Driven Jaynes–Cummings model: bounds on ⟨σz⟩

A doublet (σz = ±1, σ₊ = σ₋† = |↑⟩⟨↓|) couples to an untruncated oscillator a. In units of a's quantum,
H = a†a + σz + 0.8(aσ₊ + a†σ₋) + 1.5(σ₊ + σ₋).
Enclose ⟨σz⟩ in the lowest of the states that H connects to |0,↓⟩ (no quanta).

Bounds are rounded outwards (lower ones down, upper ones up), and pivots are rounded down. Widths come from the printed numbers.

aσ₊ annihilates |0,↓⟩, and σ₊ and a†σ₋ alternately generate |0,↓⟩, |0,↑⟩, |1,↓⟩, |1,↑⟩, |2,↓⟩, …. In this chain d(n) = ⟨n|H|n⟩ and β(n) = ⟨n−1|H|n⟩², counting sites from 0.
|j,↓⟩: d(2j) = j − 1, β(2j) = 0.64j.
|j,↑⟩: d(2j+1) = j + 1, β(2j+1) = 2.25.
Thus d = −1, 1, 0, 2, 1, 3, 2, 4, … and β = 0, 2.25, 0.64, 2.25, 1.28, 2.25, 1.92, 2.25, ….

The lowest state is a trial state for H + εσz, whose lowest level therefore obeys E(ε) ≤ E(0) + ε⟨σz⟩. So E(0) is needed from above, and E(±ε) from below. The state ψ = (100, −62, 39, −17, 8, −3, 1) has Σψ² = 15728 and Σdψ² = −10000 + 3844 + 578 + 64 + 27 + 2 = −5485, and the links subtract 2(6200√2.25 + 2418√0.64 + 663√2.25 + 136√1.28 + 24√2.25 + 3√1.92) ≥ 24845.8, so ⟨H⟩ ≤ (−5485 − 24845.8)/15728 ≤ −1.9284. Its own value of σz, (−10000 + 3844 − 1521 + 289 − 64 + 9 − 1)/15728 ≈ −0.473, is no bound.

For ε = 0.05, d(2j) = j − 1.05 and d(2j+1) = j + 1.05. For any weight q > 0, a link can lower the energy by at most qψ(n)² + (β/q)ψ(n−1)², by a completed square. So H ≥ diag R, with R(n) = d(n) − q(n) − β(n+1)/q(n+1) and q(0) = 0. The weights q(2j) = 0.8j and q(2j+1) = 3 give
R(2j) = j − 1.05 − 0.8j − 0.75 = 0.2j − 1.8,
R(2j+1) = j + 1.05 − 3 − 0.8 = j − 2.75.
Beyond site 6, R(n) ≥ R(8) = −1 ≥ x = −1.9529, so there the pivots of H − x, eliminated inwards by p(n) = d(n) − x − β(n+1)/p(n+1), are at least q(n). From q(7) = 3, rounding down:
p(6): 3.9029 − 2.25/3 → 3.1529
p(5): 5.0029 − 1.92/3.1529 → 4.3939
p(4): 2.9029 − 2.25/4.3939 → 2.3908
p(3): 4.0029 − 1.28/2.3908 → 3.4675
p(2): 1.9029 − 2.25/3.4675 → 1.254
p(1): 3.0029 − 0.64/1.254 → 2.4925
p(0): 0.9029 − 2.25/2.4925 → 0.0001
All are positive, so E(0.05) ≥ −1.9529.

For ε = −0.05, d(2j) = j − 0.95 and d(2j+1) = j + 0.95. The same q gives R(2j) = 0.2j − 1.7 and R(2j+1) = j − 2.85. Beyond site 6, R(n) ≥ R(8) = −0.9 ≥ x = −1.9055, and from q(7) = 3:
p(6): 3.9555 − 2.25/3 → 3.2055
p(5): 4.8555 − 1.92/3.2055 → 4.2565
p(4): 2.9555 − 2.25/4.2565 → 2.4268
p(3): 3.8555 − 1.28/2.4268 → 3.328
p(2): 1.9555 − 2.25/3.328 → 1.2794
p(1): 2.8555 − 0.64/1.2794 → 2.3552
p(0): 0.9555 − 2.25/2.3552 → 0.0001
So E(−0.05) ≥ −1.9055.

Hence ⟨σz⟩ ≥ (−1.9529 + 1.9284)/0.05 = −0.49 and ⟨σz⟩ ≤ (−1.9284 + 1.9055)/0.05 = −0.458. With more digits in the energies:
last site kept | ε | lower | upper | width/range of σz
3 | ±0.1 | −0.63 | −0.30 | 0.17
3 | ±0.01 | −1.88 | 0.95 | 1.4
3 | ±0.001 | −14.5 | 13.6 | 14
6 | ±0.1 | −0.495 | −0.452 | 0.022
6 | ±0.01 | −0.482 | −0.466 | 0.0080
6 | ±0.001 | −0.54 | −0.41 | 0.065
11 | ±0.1 | −0.495 | −0.453 | 0.021
11 | ±0.01 | −0.4761 | −0.4719 | 0.0021
11 | ±0.001 | −0.47425 | −0.47383 | 2.1e-4

The curvature −E″(0) ≈ 0.41 adds about 0.41|ε| to the width at small ε, while errors in the energies are divided by |ε|. From the row with last site 11 and ε = ±0.001, −0.47425 ≤ ⟨σz⟩ ≤ −0.47383.